Moment hierarchy for the spin-3/2 Heisenberg model on the doubly decorated face-centred cubic lattice, J = (1, 0.6)

Spins 3/2 sit on the infinite face-centred cubic lattice with two extra sites in a row on every bond. Its 3D cell has 13 sites (A, B1 to B12), and B11(−1,0,−1) is B11 shifted by (−1,0,−1) cells. Each cell's 18 bonds form two symmetry classes:
class 1, J₁ = 1: A–B1, A–B2, A–B3, A–B4, A–B5, A–B6, A–B7, A–B8, A–B9, A–B10, A–B11(−1,0,−1), A–B12 (making twelve-arm stars)
class 2, J₂ = 0.6: B1–B2(0,1,1), B3–B11, B4–B8(1,−1,0), B5–B12(0,0,1), B6–B7(0,−1,0), B9–B10(−1,0,0) (making dimers)
H = Σ J Sᵢ·Sⱼ counts each bond once, with ħ = 1. Bound the ground-state energy per site, e.

Bounds and proved ranges are rounded outwards (lower ends down, upper ends up), and a tiny safety margin can shift even round values. Gaps and percentages come from the printed numbers.

Let c₁, c₂ be the means of ⟨S·S⟩ over each class. Then e = (12/13)c₁ + (18/65)c₂. Squares give a first bound. Their four-spin terms cancel by S×S = iS, and an unbonded pair is given its extreme S·S.
Let S be A's spin, and L₁ the sum over B1, B2, B3, B4, B5, B6, B7, B8, B9, B10, B11(−1,0,−1), B12. For U = −19S − 1.5 L₁ + iS×L₁ and V = 28.5 + S·L₁,
  0 ≤ U†·U + V² = 2166 + 148S·L₁ + 6L₁².
On average S·L₁ = 12c₁ and L₁² ≤ 342, so 1776c₁ ≥ −4218.
Let S be B1's spin, and L₁ the spin of A and L₂ the spin of B2(0,1,1). For U = −2.6 S − 0.8 L₁ − L₂ + iS×(0.4 L₁ + L₂) and V = 4.3 + S·(0.4 L₁ + L₂),
  0 ≤ U†·U + V² = 43.84 + 8.88 S·L₁ + 16S·L₂ + 1.24 L₁² + 4.6 L₁·L₂ + 4.75 L₂².
On average S·L₁ = c₁, S·L₂ = c₂, L₁² = 3.75, L₁·L₂ ≤ 2.25 and L₂² = 3.75, so 8.88 c₁ + 16c₂ ≥ −76.6525.
Multiplying by 1083/2500000 and 0.01731 and adding gives e ≥ −3.1541 + R, with the remainder R = 0.000001 c₁ − 0.00004 c₂ (rounded away from zero). Since c₁ ≥ −15/4 and c₂ ≤ 9/4, R ≥ −0.0001. So e ≥ −3.1542.

Any state bounds e from above. These repeat a unit along the given cell vectors, perhaps with commuting or disjoint gates on top, so that interval arithmetic can evaluate them on the infinite lattice.
optimized unit | repeated by | e ≤
26 unentangled spins | (1,0,0) (1,−1,1) (0,1,1) | −2.2961
26 spins with 36 commuting gates exp(−iθSᶻSᶻ), one a bond, in local axes | (1,0,0) (1,−1,1) (0,1,1) | −2.4670
two 8-site, three 2-site and four 1-site clusters | (1,0,0) (1,−1,1) (0,1,1) | −2.3860
two 8-site, three 2-site and four 1-site clusters joined by eleven 2-site gates | (1,0,0) (1,−1,1) (0,1,1) | −2.4859

The matrix ⟨P†Q⟩ over any list of operators is positive semidefinite in every state. A ground state averaged over symmetries keeps its energy, so entries can be equated under translations and 48 point operations, and many vanish or coincide by spin symmetries and time reversal. Optimizing over the remaining entries, or moments, is a semidefinite program, whose dual certificate is verified in interval arithmetic. Lists are centred on A and B1, with 1 included, and reach is the sum of an operator's sites' distances from the centre, in bonds. For example, with A, B1, B2 as sites 0 to 2, the matrix's real part, summed over components, includes
P \ Q | S₀ | S₁ | S₂ | iS₀×S₁ | iS₀×S₂
S₀ | 15/4 | c₁ | c₁ | −c₁ | −c₁
S₁ | c₁ | 15/4 | ⟨S₁·S₂⟩ | c₁ | 0
S₂ | c₁ | ⟨S₁·S₂⟩ | 15/4 | 0 | c₁
iS₀×S₁ | −c₁ | c₁ | 0 | 225/16 − c₁ − ⟨(S₀·S₁)²⟩ | (15/4)⟨S₁·S₂⟩ − Re⟨(S₀·S₁)(S₀·S₂)⟩
iS₀×S₂ | −c₁ | 0 | c₁ | (15/4)⟨S₁·S₂⟩ − Re⟨(S₀·S₁)(S₀·S₂)⟩ | 225/16 − c₁ − ⟨(S₀·S₂)²⟩

rung | operators added (how many at each centre) | moments | e ≥ | relative gap to −2.4859 | uncertified c₁, c₂ | seconds
1 | Sᵢ to reach 1 (13+3) | 7 | −4.5001 | 81% | −3.75, −3.75 | <0.1
2 | Sᵢ to reach 3 (37+37) | 69 | −4.1486 | 67% | −3.55, −3.16 | <0.1
3 | Sᵢ·Sⱼ on bonds to reach 8 (192+62) | 287 | −4.1486 | 67% | −3.55, −3.16 | 0.4
4 | Sᵢ×Sⱼ on bonds to reach 5 (36+36) | 425 | −2.8790 | 16% | −2.36, −2.54 | 0.7
5 | rank-2 SᵢSⱼ on bonds to reach 5 (36+36) | 425 | −2.8790 | 16% | −2.36, −2.54 | 0.7
6 | products of spins two steps apart to reach 2 (234+39) | 1095 | −2.7578 | 11% | −2.18, −2.69 | 2
7 | Sᵢ to reach 5 (253+183); Sᵢ·Sⱼ on bonds to reach 10 (276+206); Sᵢ×Sⱼ on bonds to reach 7 (168+58); rank-2 SᵢSⱼ on bonds to reach 8 (192+62); products of spins two steps apart to reach 4 (270+270) | 3777 | −2.7366 | 10% | −2.17, −2.66 | 37
Rank 2 is the symmetric traceless part of the tensor product, and pairs two steps apart get all three products. Three-spin products live on connected triples, as Sᵢ(Sⱼ·Sₖ) and Sᵢ·(Sⱼ×Sₖ). The levels of a two-arm star require c₁ + c₂ ≥ −6, but rungs 1, 2 and 3 have −7.50, −6.71 and −6.71. Rung 4 has −4.90.

Starting from rung 6's −2.7578, each group of operators is either dropped or extended by one shell, and the extensions' gains were used to choose rung 7:
operators | e ≥ if dropped | next reach (how many) | moments | e ≥ if extended
Sᵢ | −3.8688 | 4 (169+59) | 1183 | −2.7402
Sᵢ·Sⱼ on bonds | −2.9947 | 9 (276+186) | 1414 | −2.7578
Sᵢ×Sⱼ on bonds | −3.0812 | 7 (168+58) | 1771 | −2.7423
rank-2 SᵢSⱼ on bonds | −2.7578 | 7 (168+58) | 1771 | −2.7578
products of spins two steps apart | −2.8790 | 4 (270+270) | 2415 | −2.7505
three-spin products | absent | 2 (264+4) | 1270 | −2.7498
Dropping Sᵢ costs most, 1.111 or 409% of that rung's gap. Of the extensions that were run, that of Sᵢ gains most, 0.0176 or 6.5% of that rung's gap.

Rung 7 raises the −3.1542 worked out above to −2.7366, with a separate certificate that isn't printed. So −2.7366 ≤ e ≤ −2.4859, which is 0.1898 to 0.4405 below the unentangled state's −2.2961. Minimizing and maximizing a mean under rung 6 and e ≤ −2.4859 bounds it too.
symmetry-averaged mean | rung 7, uncertified | best trial state | proved range
c₁ | −2.166 | −2.060 | −2.375 to −1.647
c₂ | −2.662 | −2.110 | −3.485 to −1.063
S·S on A–B11 (2 steps) | 1.425 | not run | 0.268 to 1.970
S·S on A–A(1,0,0) (3 steps) | −0.686 | not run | −1.133 to 1.182
S·S on A–B1(0,−1,0) (4 steps) | 0.298 | not run | −0.758 to 0.939
S·S on A–B1(1,0,0) (4 steps) | 0.924 | not run | ≥ −1.817

At other values of the spin S, rung 6 and a state with commuting gates, its repeating unit and angles chosen afresh for each row, give these bounds, beside the rung's uncertified means, all divided by S²:
S | e/S² ≥ | e/S² ≤ | relative gap | c₁ | c₂ | S·S on A–B11
1/2 | −1.5189 | −1.3183 | 15% | −0.95 | −2.31 | 0.59
1 | −1.2920 | −1.1379 | 14% | −0.97 | −1.42 | 0.65
2 | −1.1942 | −1.0766 | 11% | −0.96 | −1.10 | 0.64
5/2 | −1.1757 | −1.0650 | 10% | −0.96 | −1.04 | 0.64
3 | −1.1636 | −1.0574 | 10% | −0.96 | −1.00 | 0.64